Diamagnetism and the Landau bound combined

(a) A particle in the plane has H = Π² + V, where Π = p − A and ħ = 2m = 1. The field curl A is B = 6r, and V = r⁴/2 + 2r². Enclose its lowest energy E₀ over all angular momenta.
(b) As in (a), with V = r⁴ + 2r².
(c) As in (a), with V = 4r⁴ + 2r².

Bounds are rounded outwards (lower ones down, upper ones up). Gaps and percentages come from the rounded numbers as printed.

(a) As [Π₁, Π₂] = iB, Π² − B is a square. By the diamagnetic inequality also Π² ≥ div W − W² for any radial field W, with div W = W′ + W/r. Mixing them in shares θ and 1 − θ gives H ≥ U = V + θB + (1 − θ)(div W − W²).

θ = 1 has U = r⁴/2 + 2r² + 6r, and so E₀ ≥ 0.

θ = 0 with W = 5r/3 has
  U = r⁴/2 + 2r² + (10/3 − 25r²/9) = r⁴/2 − 7r²/9 + 10/3
  U − 3 = r⁴/2 − 7r²/9 + 1/3 = (1/2)(r² − 7/9)² + 5/162 ≥ 0
so E₀ ≥ 3.

θ = 1/2 with W = 11r/4 + 1/4 has
  U = r⁴/2 + 2r² + (1/2)·6r + (1/2)(−121r²/16 − 11r/8 + 87/16 + 1/(4r)) = r⁴/2 − 57r²/32 + 37r/16 + 87/32 + 1/(8r)
  r(U − 11/3) = r⁵/2 − 57r³/32 + 37r²/16 − 91r/96 + 1/8 = (r − 1/3)²[(r − 1)²(r/2 + 13/12) + r²/4 + 5r/96] + (25/216)(r − 1/5)² ≥ 0
so E₀ ≥ 11/3 > 3.66.

Upper bound. Take A azimuthal, of size 2r². Radial states see the potential 9r⁴/2 + 2r². The state ψ = e^(−ar²/2) has ⟨rⁿ⁺²⟩/⟨rⁿ⟩ = (n + 2)/(2a), and kinetic energy a. So ⟨H⟩ = a + 9/a² + 2/a, which has a minimum near a = 2.87, and a = 3 gives E₀ ≤ 3 + 1 + 2/3 = 14/3 < 4.67.

So 3.66 ≤ E₀ ≤ 4.67, a gap of 27% of ⟨Π²⟩ (3.79). Numerically (uncertified) E₀ ≈ 4.620. On the same scale the lower bounds 0.00, 3.00 and 3.66 miss it by 122%, 43% and 25%, and the upper by 1.3%.

(b) θ = 1 has U = r⁴ + 2r² + 6r, and so E₀ ≥ 0.

θ = 0 with W = r²/6 + 5r/3 has
  U = r⁴ + 2r² + (−r⁴/36 − 5r³/9 − 25r²/9 + r/2 + 10/3) = 35r⁴/36 − 5r³/9 − 7r²/9 + r/2 + 10/3
  U − 10/3 = 35r⁴/36 − 5r³/9 − 7r²/9 + r/2 = r(r − 3/4)²(35r/36 + 8/9) + r³/72 + 5r²/576 ≥ 0
so E₀ ≥ 10/3 > 3.33.

θ = 1/2 with W = 3r + 1/5 has
  U = r⁴ + 2r² + (1/2)·6r + (1/2)(−9r² − 6r/5 + 149/25 + 1/(5r)) = r⁴ − 5r²/2 + 12r/5 + 149/50 + 1/(10r)
  r(U − 19/5) = r⁵ − 5r³/2 + 12r²/5 − 41r/50 + 1/10 = (r − 1/3)²[(r − 2/3)²(r + 119/60) + r²/60 + r/30] + 17r/2025 + 1/486 ≥ 0
so E₀ ≥ 19/5 = 3.8.

Upper bound. Take A azimuthal, of size 2r². Radial states see the potential 5r⁴ + 2r². The state ψ = e^(−ar²/2) has ⟨rⁿ⁺²⟩/⟨rⁿ⟩ = (n + 2)/(2a), and kinetic energy a. So ⟨H⟩ = a + 10/a² + 2/a, which has a minimum near a = 2.96, and a = 3 gives E₀ ≤ 3 + 10/9 + 2/3 = 43/9 < 4.78.

So 3.80 ≤ E₀ ≤ 4.78, a gap of 26% of ⟨Π²⟩ (3.82). Numerically (uncertified) E₀ ≈ 4.735. On the same scale the lower bounds 0.00, 3.33 and 3.80 miss it by 124%, 37% and 24%, and the upper by 1.2%.

(c) θ = 1 has U = 4r⁴ + 2r² + 6r, and so E₀ ≥ 0.

θ = 0 with W = 2r²/5 + 11r/5 has
  U = 4r⁴ + 2r² + (−4r⁴/25 − 44r³/25 − 121r²/25 + 6r/5 + 22/5) = 96r⁴/25 − 44r³/25 − 71r²/25 + 6r/5 + 22/5
  U − 41/10 = r(r − 3/4)²(96r/25 + 4) + (r − 21/40)² + 39/1600 ≥ 0
so E₀ ≥ 41/10 = 4.1.

θ = 1/4 with W = 2r²/5 + 14r/5 has
  U = 4r⁴ + 2r² + (1/4)·6r + (3/4)(−4r⁴/25 − 56r³/25 − 196r²/25 + 6r/5 + 28/5) = 97r⁴/25 − 42r³/25 − 97r²/25 + 12r/5 + 21/5
  U − 25/6 = r(r − 3/4)²(97r/25 + 207/50) + 59r²/400 + 57r/800 + 1/30 ≥ 0
so E₀ ≥ 25/6 > 4.16.

Upper bound. Take A azimuthal, of size 2r². Radial states see the potential 8r⁴ + 2r². The state ψ = e^(−ar²/2) has ⟨rⁿ⁺²⟩/⟨rⁿ⟩ = (n + 2)/(2a), and kinetic energy a. So ⟨H⟩ = a + 16/a² + 2/a, which has a minimum near a = 3.38, and a = 7/2 gives E₀ ≤ 7/2 + 64/49 + 4/7 = 527/98 < 5.38.

So 4.16 ≤ E₀ ≤ 5.38, a gap of 30% of ⟨Π²⟩ (4.03). Numerically (uncertified) E₀ ≈ 5.318. On the same scale the lower bounds 0.00, 4.10 and 4.16 miss it by 132%, 30% and 29%, and the upper by 1.5%.